Ising sawtooth chain, with J₁, J₂, J₃, J₄ and h

Each cell of an infinite sawtooth chain has spins a and b, each ±1. A prime marks a spin of the previous cell, and a double prime one of the cell before that. The energy is the sum over cells of w = J₁aa′ + J₂(ab + ab′) + J₃bb′ + J₄(ba′ + ab″) − h(a + b). Bound the least energy per cell, E₀, over all sequences, for (J₁, J₂, J₃, J₄, h) = (6, 1, 1, 7, 3), (2, 1, 2, 3, 11) and (4, 3, 3, 2, 5).

Write a cell (a, b) as U = ++, X = +−, Y = −+ or D = −−. A sequence is a walk v → v′ on 16 states, the last two cells, and w(x) is the cost of appending x. For any function u, u(v′) − u(v) telescopes, so E₀ ≥ min [w + u(v′) − u(v)] over all steps. Any cycle's mean cost is an upper bound, and the best u reaches the minimum mean cycle.

For (6, 1, 1, 7, 3), no step is cheaper than appending U to XD, so E₀ ≥ −6 − 1 − 14 − 6 = −27. Howard's policy iteration chooses one step p from each state, at first the cheapest. It keeps the best cycle, reroutes the states that miss it, and solves u(v) = w − (cycle mean) + u(v′) along p. The next round takes the steps of least w + u(v′). The table gives each round's p, after rerouting, and its u.

v | w(U) | w(X) | w(Y) | w(D) | p₁ | u₁ | p₂ | u₂
UU | 17 | 5 | −7 | −15 | D | 10 | D | 10
UX | 13 | 5 | −7 | −11 | D | 0 | D | 0
UY | −9 | 7 | −9 | 11 | U | 50/3 | U | 50/3
UD | −13 | 7 | −9 | 15 | U | 28/3 | U | 28/3
XU | 3 | −9 | 7 | −1 | X | 20/3 | X | 20/3
XX | −1 | −9 | 7 | 3 | D | 14 | D | 14
XY | −23 | −7 | 5 | 25 | U | 8/3 | U | 8/3
XD | −27 | −7 | 5 | 29 | U | −14/3 | U | −14/3
YU | 17 | 5 | −7 | −15 | D | 10 | D | 10
YX | 13 | 5 | −7 | −11 | D | 0 | D | 0
YY | −9 | 7 | −9 | 11 | U | 50/3 | U | 50/3
YD | −13 | 7 | −9 | 15 | U | 28/3 | U | 28/3
DU | 3 | −9 | 7 | −1 | X | 20/3 | X | 20/3
DX | −1 | −9 | 7 | 3 | X | 62/3 | D | 14
DY | −23 | −7 | 5 | 25 | U | 8/3 | U | 8/3
DD | −27 | −7 | 5 | 29 | U | −14/3 | U | −14/3

Gaps are relative to the full range of the energy per cell, from the minimum to the maximum mean cycle, 134/3.
Round 1: repeating (DUX) gives E₀ ≤ −47/3. The worst step, DX → XD, gives E₀ ≥ 3 − 14/3 − 62/3 = −67/3, a gap of 15%.
Round 2: repeating (DUX) gives E₀ ≤ −47/3. Take u = u₂. Then no excess Δ = w + u(v′) − u(v) + 47/3 is negative:

v | u | Δ(U) | Δ(X) | Δ(Y) | Δ(D)
UU | 10 | 98/3 | 32/3 | 46/3 | 0
UX | 0 | 106/3 | 104/3 | 34/3 | 0
UY | 50/3 | 0 | 6 | 20/3 | 58/3
UD | 28/3 | 0 | 82/3 | 0 | 50/3
XU | 20/3 | 22 | 0 | 98/3 | 52/3
XX | 14 | 22/3 | 20/3 | 34/3 | 0
XY | 8/3 | 0 | 6 | 104/3 | 142/3
XD | −14/3 | 0 | 82/3 | 28 | 134/3
YU | 10 | 98/3 | 32/3 | 46/3 | 0
YX | 0 | 106/3 | 104/3 | 34/3 | 0
YY | 50/3 | 0 | 6 | 20/3 | 58/3
YD | 28/3 | 0 | 82/3 | 0 | 50/3
DU | 20/3 | 22 | 0 | 98/3 | 52/3
DX | 14 | 22/3 | 20/3 | 34/3 | 0
DY | 8/3 | 0 | 6 | 104/3 | 142/3
DD | −14/3 | 0 | 82/3 | 28 | 134/3

Δ vanishes along XD → DU → UX → XD, which repeats (UXD), so E₀ = (2J₂ − J₁ − J₃ − 6J₄)/3 = −47/3. The only other such cycle, (UDY), shares no state with it, so there is no residual entropy. Now vary h ≥ 0 alone. As E₀ is concave, certificates at the crossings and limits (not shown) prove the whole table.

a ground state | E₀ | range
(UXD) | −47/3 | 0 ≤ h ≤ 26/3
(UXYUD) | (−61 − 2h)/5 | 26/3 ≤ h ≤ 12
(UY) | −5 − h | 12 ≤ h ≤ 28
(U) | 23 − 2h | h ≥ 28

For (2, 1, 2, 3, 11), no step is cheaper than appending U to XD, so E₀ ≥ −2 − 2 − 6 − 22 = −32.

v | w(U) | w(X) | w(Y) | w(D) | p₁ | u₁ | p₂ | u₂
UU | −10 | 0 | −2 | 12 | U | 0 | X | 11
UX | −16 | 2 | −4 | 18 | U | −12 | U | 0
UY | −20 | 2 | −4 | 22 | U | −10 | U | 2
UD | −26 | 4 | −6 | 28 | U | −22 | U | −10
XU | −16 | −6 | 4 | 18 | U | −6 | X | 5
XX | −22 | −4 | 2 | 24 | U | −18 | U | −6
XY | −26 | −4 | 2 | 28 | U | −16 | U | −4
XD | −32 | −2 | 0 | 34 | U | −28 | U | −16
YU | −10 | 0 | −2 | 12 | U | 0 | X | 11
YX | −16 | 2 | −4 | 18 | U | −12 | U | 0
YY | −20 | 2 | −4 | 22 | U | −10 | U | 2
YD | −26 | 4 | −6 | 28 | U | −22 | U | −10
DU | −16 | −6 | 4 | 18 | U | −6 | X | 5
DX | −22 | −4 | 2 | 24 | U | −18 | U | −6
DY | −26 | −4 | 2 | 28 | U | −16 | U | −4
DD | −32 | −2 | 0 | 34 | U | −28 | U | −16

Gaps are relative to the full range, 45.
Round 1: repeating (U) gives E₀ ≤ −10. A worst step, UU → UX, gives E₀ ≥ −12, a gap of 4.4%.
Round 2: repeating (UX) gives E₀ ≤ −11. Take u = u₂. Then no excess Δ = w + u(v′) − u(v) + 11 is negative:

v | u | Δ(U) | Δ(X) | Δ(Y) | Δ(D)
UU | 11 | 1 | 0 | 0 | 2
UX | 0 | 0 | 7 | 3 | 13
UY | 2 | 0 | 11 | 7 | 21
UD | −10 | 0 | 19 | 11 | 33
XU | 5 | 1 | 0 | 12 | 14
XX | −6 | 0 | 7 | 15 | 25
XY | −4 | 0 | 11 | 19 | 33
XD | −16 | 0 | 19 | 23 | 45
YU | 11 | 1 | 0 | 0 | 2
YX | 0 | 0 | 7 | 3 | 13
YY | 2 | 0 | 11 | 7 | 21
YD | −10 | 0 | 19 | 11 | 33
DU | 5 | 1 | 0 | 12 | 14
DX | −6 | 0 | 7 | 15 | 25
DY | −4 | 0 | 11 | 19 | 33
DD | −16 | 0 | 19 | 23 | 45

Δ vanishes along UX → XU → UX, which repeats (UX), so E₀ = J₁ − J₃ − h = −11. The only other such cycle, (UY), shares no state with it, so there is no residual entropy. Now vary J₄ alone.

a ground state | E₀ | range
(U) | 2J₄ − 16 | J₄ ≤ 5/2
(UX) | −11 | 5/2 ≤ J₄ ≤ 23/6
(UXYUD) | (−32 − 6J₄)/5 | 23/6 ≤ J₄ ≤ 43/6
(UXD) | (−2 − 6J₄)/3 | J₄ ≥ 43/6

For (4, 3, 3, 2, 5), no step is cheaper than appending U to XD, so E₀ ≥ −4 − 3 − 4 − 10 = −21.

v | w(U) | w(X) | w(Y) | w(D) | p₁ | u₁ | p₂ | u₂ | p₃ | u₃ | p₄ | u₄
UU | 7 | 1 | −7 | −1 | Y | −1 | D | 6 | D | 6/5 | D | 6/5
UX | −5 | 1 | −7 | 11 | Y | −5 | Y | 4 | Y | 0 | Y | 0
UY | −5 | −3 | −3 | 11 | U | 0 | X | 8 | X | 22/5 | U | 18/5
UD | −17 | −3 | −3 | 23 | U | −13 | U | 0 | U | −26/5 | U | −26/5
XU | 3 | −3 | −3 | 3 | X | −2 | D | 10 | X | 22/5 | X | 22/5
XX | −9 | −3 | −3 | 15 | U | −5 | U | 8 | U | 14/5 | U | 14/5
XY | −9 | −7 | 1 | 15 | U | −4 | U | 4 | U | −2/5 | U | −2/5
XD | −21 | −7 | 1 | 27 | U | −17 | U | −4 | U | −46/5 | U | −46/5
YU | 7 | 1 | −7 | −1 | Y | −1 | D | 6 | D | 6/5 | D | 6/5
YX | −5 | 1 | −7 | 11 | Y | −5 | Y | 4 | Y | 0 | Y | 0
YY | −5 | −3 | −3 | 11 | U | 0 | X | 8 | X | 22/5 | U | 18/5
YD | −17 | −3 | −3 | 23 | U | −13 | U | 0 | U | −26/5 | U | −26/5
DU | 3 | −3 | −3 | 3 | X | −2 | D | 10 | X | 22/5 | X | 22/5
DX | −9 | −3 | −3 | 15 | U | −5 | U | 8 | U | 14/5 | U | 14/5
DY | −9 | −7 | 1 | 15 | U | −4 | X | 4 | X | 2/5 | U | −2/5
DD | −21 | −7 | 1 | 27 | U | −17 | U | −4 | U | −46/5 | U | −46/5

Gaps are relative to the full range, 172/5.
Round 1: repeating (UY) gives E₀ ≤ −6. A worst step, UU → UD, gives E₀ ≥ −1 − 13 + 1 = −13, a gap of 20%.
Round 2: repeating (UD) gives E₀ ≤ −7. A worst step, XU → UX, gives E₀ ≥ −3 + 4 − 10 = −9, a gap of 5.8%.
Round 3: repeating (YUDUX) gives E₀ ≤ −37/5. A worst step, UY → YU, gives E₀ ≥ −5 + 6/5 − 22/5 = −41/5, a gap of 2.3%.
Round 4: repeating (YUDUX) gives E₀ ≤ −37/5. Take u = u₄. Then no excess Δ = w + u(v′) − u(v) + 37/5 is negative:

v | u | Δ(U) | Δ(X) | Δ(Y) | Δ(D)
UU | 6/5 | 72/5 | 36/5 | 14/5 | 0
UX | 0 | 34/5 | 56/5 | 0 | 46/5
UY | 18/5 | 0 | 4/5 | 22/5 | 48/5
UD | −26/5 | 0 | 62/5 | 46/5 | 132/5
XU | 22/5 | 36/5 | 0 | 18/5 | 4/5
XX | 14/5 | 0 | 22/5 | 6/5 | 52/5
XY | −2/5 | 0 | 4/5 | 62/5 | 88/5
XD | −46/5 | 0 | 62/5 | 86/5 | 172/5
YU | 6/5 | 72/5 | 36/5 | 14/5 | 0
YX | 0 | 34/5 | 56/5 | 0 | 46/5
YY | 18/5 | 0 | 4/5 | 22/5 | 48/5
YD | −26/5 | 0 | 62/5 | 46/5 | 132/5
DU | 22/5 | 36/5 | 0 | 18/5 | 4/5
DX | 14/5 | 0 | 22/5 | 6/5 | 52/5
DY | −2/5 | 0 | 4/5 | 62/5 | 88/5
DD | −46/5 | 0 | 62/5 | 86/5 | 172/5

Δ vanishes along UD → DU → UX → XY → YU → UD, which repeats (UXYUD), so E₀ = (2J₂ − 3J₁ − 3J₃ − 6J₄ − 2h)/5 = −37/5. No other cycle ties. A cheapest fault, …(UXYUD) UD (UXYUD)…, pays 4/5 on DU → UD. Now vary h ≥ 0 alone.

a ground state | E₀ | range
(UD) | −7 | 0 ≤ h ≤ 4
(UXYUD) | (−27 − 2h)/5 | 4 ≤ h ≤ 22/3
(UY) | −1 − h | 22/3 ≤ h ≤ 18
(U) | 17 − 2h | h ≥ 18